Casimir inequalities for a spin-(3/2, ½, ½, ½) Heisenberg strip with four sites, two triangles and one pendant spin per cell

Each cell n ∈ ℤ has spins aₙ, bₙ, cₙ and dₙ of lengths 3/2, ½, ½ and ½ (ħ = 1), and

H = Σₙ [4 (aₙ·bₙ + aₙ·dₙ + dₙ·aₙ₊₁ + aₙ·aₙ₊₁ + dₙ·dₙ₊₁) + 3 bₙ·cₙ].

Bound the ground-state energy per cell, e, in exact rationals by adding angular momenta.

Bounds and percentage ranges are rounded outwards (lower ends down, upper ends up), but a fraction's decimal after ≈ is rounded to the nearest. The gap and percentages come from the printed bounds.

Averaged over n, let x = ⟨aₙ·bₙ⟩, y = ⟨aₙ·dₙ + dₙ·aₙ₊₁⟩/2, z = ⟨aₙ·aₙ₊₁⟩, u = ⟨bₙ·cₙ⟩ and v = ⟨dₙ·dₙ₊₁⟩, so that e = 4x + 8y + 4z + 3u + 4v. A block here is two groups of spins, with one coupling inside each and one between them. The pairs in a group of total length A add up to [A(A + 1) − Σs(s + 1)]/2, and groups of lengths A ≥ B have a scalar product in [−B(A + 1), AB]. A block's lowest level, averaged over its images under the lattice's symmetries, is a linear inequality on the means, and a linear program combines these.

Single bonds give x ≥ −5/4, y ≥ −5/4, z ≥ −15/4, u ≥ −3/4 and v ≥ −3/4, so e ≥ −5 − 10 − 15 − 9/4 − 3 = −141/4 = −35.25.

Blocks of three spins:
- b₁·(a₁ + c₁) ≥ −½×(2 + 1), so x + u ≥ −3/2 (the last optimum had −2).
- (a₁ + d₁ + a₂)² ≥ 3/4 (spin ½ or more) puts its three pairs' sum at or above (3/4 − 2×15/4 − 3/4)/2, so 2y + z ≥ −15/4 (was −25/4).
- With d₁ + d₂ of length 0 or 1, 2 a₂·(d₁ + d₂) + 5 d₁·d₂ is at least 0 − 15/4 = −15/4 or −5 + 5/4 = −15/4, so 4y + 5v ≥ −15/4 (was −35/4).
- a₂·(a₁ + a₃) ≥ −3/2×(3 + 1), so z ≥ −3 (was −15/4).
Then e = x + 3(x + u) + (12/5)(2y + z) + (4/5)(4y + 5v) + (8/5)z ≥ −5/4 − 9/2 − 9 − 3 − 24/5 = −451/20 = −22.55. An optimal point is x = −5/4, y = −3/8, z = −3, u = −1/4, v = −9/20.

Blocks of four spins:
- a₂·(a₁ + b₂ + a₃) ≥ −3/2×(7/2 + 1), so x + 2z ≥ −27/4 (was −29/4).
Then e = (1/5)x + (4/5)(x + 2z) + 3(x + u) + (12/5)(2y + z) + (4/5)(4y + 5v) ≥ −1/4 − 27/5 − 9/2 − 9 − 3 = −443/20 = −22.15. An optimal point is x = −5/4, y = −1/2, z = −11/4, u = −1/4, v = −7/20. Such blocks of five or six gain nothing in x, y, z, u and v alone.

Bring in the uncoupled p = ⟨aₙ·dₙ₊₁ + dₙ·aₙ₊₂⟩/2, which must cancel in the end:
- With d₁ + a₂ + d₂ of length ½, 3/2 or 5/2, 3 (a₁ + a₃)·(d₁ + a₂ + d₂) + 8 (d₁·a₂ + d₁·d₂ + a₂·d₂) is at least −6 − 18 = −24, −18 − 6 = −24 or −30 + 14 = −16, so 11y + 3z + 4v + 3p ≥ −12.
- With d₁ + d₂ of length 0 or 1, −2 a₃·(d₁ + d₂) + 3 d₁·d₂ is at least 0 − 9/4 = −9/4 or −3 + 3/4 = −9/4, so −2y + 3v − 2p ≥ −9/4.
- d₁·a₃ ≤ ½×3/2, so p ≤ 3/4.
Then e = (x + 2z) + 3(x + u) + (2/3)(11y + 3z + 4v + 3p) + (7/33)(4y + 5v) + (1/11)(−2y + 3v − 2p) − (20/11)p ≥ −27/4 − 9/2 − 8 − 35/44 − 9/44 − 15/11 = −951/44 ≈ −21.6136. An optimal point is x = −45/44, y = −15/44, z = −63/22, u = −21/44, v = −21/44, p = 3/4.

Bring in the uncoupled q = ⟨aₙ·bₙ₊₁ + bₙ·aₙ₊₁⟩/2, r = ⟨aₙ·aₙ₊₂⟩ and t = ⟨dₙ·dₙ₊₂⟩, which must cancel in the end:
- With a₁ + b₂ + a₃ of length ½, 3/2, 5/2 or 7/2, 7 a₂·(a₁ + b₂ + a₃) + 3 (a₁·b₂ + a₁·a₃ + b₂·a₃) is at least −35/4 − 45/4 = −20, −105/4 − 27/4 = −33, −147/4 + 3/4 = −36 or −189/4 + 45/4 = −36, so 7x + 14z + 6q + 3r ≥ −36.
- With a₁ + d₁ + d₂ + a₃ of length 0, 1, 2, 3 or 4, 8 a₂·(a₁ + d₁ + d₂ + a₃) + 3 (a₁·d₁ + a₁·d₂ + a₁·a₃ + d₁·d₂ + d₁·a₃ + d₂·a₃) is at least −27/2, −61/2, −81/2, −87/2 or −87/2, so 22y + 16z + 3v + 6p + 3r ≥ −87/2.
- With d₁ + a₂ + a₃ + d₃ of length 0, 1, 2, 3 or 4, 4 d₂·(d₁ + a₂ + a₃ + d₃) + d₁·a₂ + d₁·a₃ + d₁·d₃ + a₂·a₃ + a₂·d₃ + a₃·d₃ is at least −9/2, −15/2, −15/2, −13/2 or −9/2, so 10y + z + 8v + 2p + t ≥ −15/2.
- With a₁ + d₁ and d₂ + a₃ of lengths (1, 1), (1, 2), (2, 1) or (2, 2), −2 (a₁ + d₁)·(d₂ + a₃) + a₁·d₁ + 2 d₂·a₃ is at least −2 − 5/4 − 5/2 = −23/4, −4 − 5/4 + 3/2 = −15/4, −4 + 3/4 − 5/2 = −23/4 or −8 + 3/4 + 3/2 = −23/4, so 3y − 2v − 4p − 2r ≥ −23/4.
- With a₁ + d₁ of length 1 or 2, −4 a₃·(a₁ + d₁) + 3 a₁·d₁ is at least −6 − 15/4 = −39/4 or −12 + 9/4 = −39/4, so 3y − 4p − 4r ≥ −39/4.
- With d₁ + a₂ of length 1 or 2, −4 d₃·(d₁ + a₂) + d₁·a₂ is at least −2 − 5/4 = −13/4 or −4 + 3/4 = −13/4, so y − 4p − 4t ≥ −13/4.
- With a₁ + a₃ of length 0, 1, 2 or 3, −6 b₂·(a₁ + a₃) + a₁·a₃ is at least 0 − 15/4 = −15/4, −3 − 11/4 = −23/4, −6 − 3/4 = −27/4 or −9 + 9/4 = −27/4, so −12q + r ≥ −27/4.
- d₁·d₃ ≤ ½×½, so t ≤ 1/4.
Then e = (1/7)(7x + 14z + 6q + 3r) + 3(x + u) + (77/822)(22y + 16z + 3v + 6p + 3r) + (206/411)(10y + z + 8v + 2p + t) + (239/1644)(3y − 2v − 4p − 2r) + (403/3288)(3y − 4p − 4r) + (135/1096)(y − 4p − 4t) + (1/14)(−12q + r) − (7/822)t ≥ −36/7 − 9/2 − 2233/548 − 515/137 − 5497/6576 − 5239/4384 − 1755/4384 − 27/56 − 7/3288 = −11175/548 ≈ −20.3923. An optimal point is x = −629/548, y = −197/548, z = −1459/548, u = −193/548, v = −167/548, p = 259/548, q = 1157/1644, r = 929/548, t = 1/4.

All two-group blocks of up to six among nine consecutive spins (ordered a₁, b₁, c₁, d₁, a₂, …), with 23 unknowns, give e ≥ −20.2141 from 15 inequalities, a separate certificate that is not printed. The uncoupled p, q, r and t were picked with hindsight, by trying subsets of the means in this program's certificate.

From above, take products of blocks in which two groups at full length are coupled to their least total spin. The projection theorem gives the moments, and a bond between blocks has their product. Periods of 1 and 2 cells were searched.
- Single spins, repeated every two cells: point a₁, c₁, b₂, d₂ up and b₁, d₁, a₂, c₂ down. Then x = −3/4, y = (2×3/4 − 2×3/4)/4 = 0, z = −9/4, u = −1/4 and v = −1/4, so e ≤ −55/4 = −13.75.
- Pairs, repeated every two cells: couple d₁ with d₂ to a singlet, so that ⟨d₁·d₂⟩ = −3/4; point a₁, c₁, b₂ up and b₁, a₂, c₂ down. Then x = −3/4, y = 0, z = −9/4, u = −1/4 and v = (−3/4 + 0)/2 = −3/8, so e ≤ −57/4 = −14.25.
- Up to five spins, repeated every two cells: couple a₁ + c₁ (spin 2) with b₁ to total spin 3/2, pointing up, so that ⟨a₁·b₁⟩ = −9/8, ⟨b₁·c₁⟩ = −3/8, ⟨aᶻ₁⟩ = 27/20, ⟨cᶻ₁⟩ = 9/20 and ⟨bᶻ₁⟩ = −3/10; couple a₂ + c₂ + d₃ (spin 5/2) with b₂ + d₂ (spin 1) to total spin 3/2, pointing down, so that, for example, ⟨a₂·b₂⟩ = −21/20, ⟨b₂·c₂⟩ = −7/20, ⟨aᶻ₂⟩ = −63/50, ⟨cᶻ₂⟩ = −21/50 and ⟨bᶻ₂⟩ = 3/10. Then x = (−9/8 − 21/20)/2 = −87/80, y = (1323/2500 + 81/200 − 567/1000 − 21/20)/4 = −1707/10000, z = −1701/1000, u = (−3/8 − 7/20)/2 = −29/80 and v = (−63/500 − 7/20)/2 = −119/500, so e ≤ −145591/10000 = −14.5591.

Numerically, weighted clusters of 10 spins certify e ≥ −19.224 (0.4 s for the best cluster tried), and a matrix-product state of bond dimension 32 certifies e ≤ −18.009 (1 s). The gap between the rational bounds −20.2141 (from all two-group blocks) and −145591/10000 is 5.66, about 31% of |e| ≈ 18.009. By the numerical bounds, the rational lower bound's own error is 17 to 39% of that gap.

The matrix-product state has x = −0.9322, y = −0.1536, z = −2.5463, u = −0.4494, v = −0.3797, p = 0.2084, q = 0.6003, r = 1.6240 and t = 0.1324 (uncertified). Its excess over −11175/548, which includes its own error, is the sum of each inequality's slack times its multiplier:

inequality | slack | multiplier | product
7x + 14z + 6q + 3r ≥ −36 | 2.3002 | 1/7 | 0.3286
x + u ≥ −3/2 | 0.1184 | 3 | 0.3552
22y + 16z + 3v + 6p + 3r ≥ −87/2 | 4.3633 | 77/822 | 0.4087
10y + z + 8v + 2p + t ≥ −15/2 | 0.9293 | 206/411 | 0.4658
3y − 2v − 4p − 2r ≥ −23/4 | 1.9670 | 239/1644 | 0.2860
3y − 4p − 4r ≥ −39/4 | 1.9596 | 403/3288 | 0.2402
y − 4p − 4t ≥ −13/4 | 1.7332 | 135/1096 | 0.2135
−12q + r ≥ −27/4 | 1.1704 | 1/14 | 0.0836
t ≤ 1/4 | 0.1176 | 7/822 | 0.0010

These products, from the rounded means, add up to 2.3826.

With coupling J on the x, y, z and v bonds, e = Jx + 2Jy + Jz + 3u + Jv. Leaving out the uncoupled pairs, the inequalities above give:

J | optimal x, y, z, u, v | e ≥
0 to 15/4 | −3/4, −3/8, −3, −3/4, −9/20 | −9/4 − (99/20)J
15/4 to 12 | −5/4, −1/2, −11/4, −1/4, −7/20 | −3/4 − (107/20)J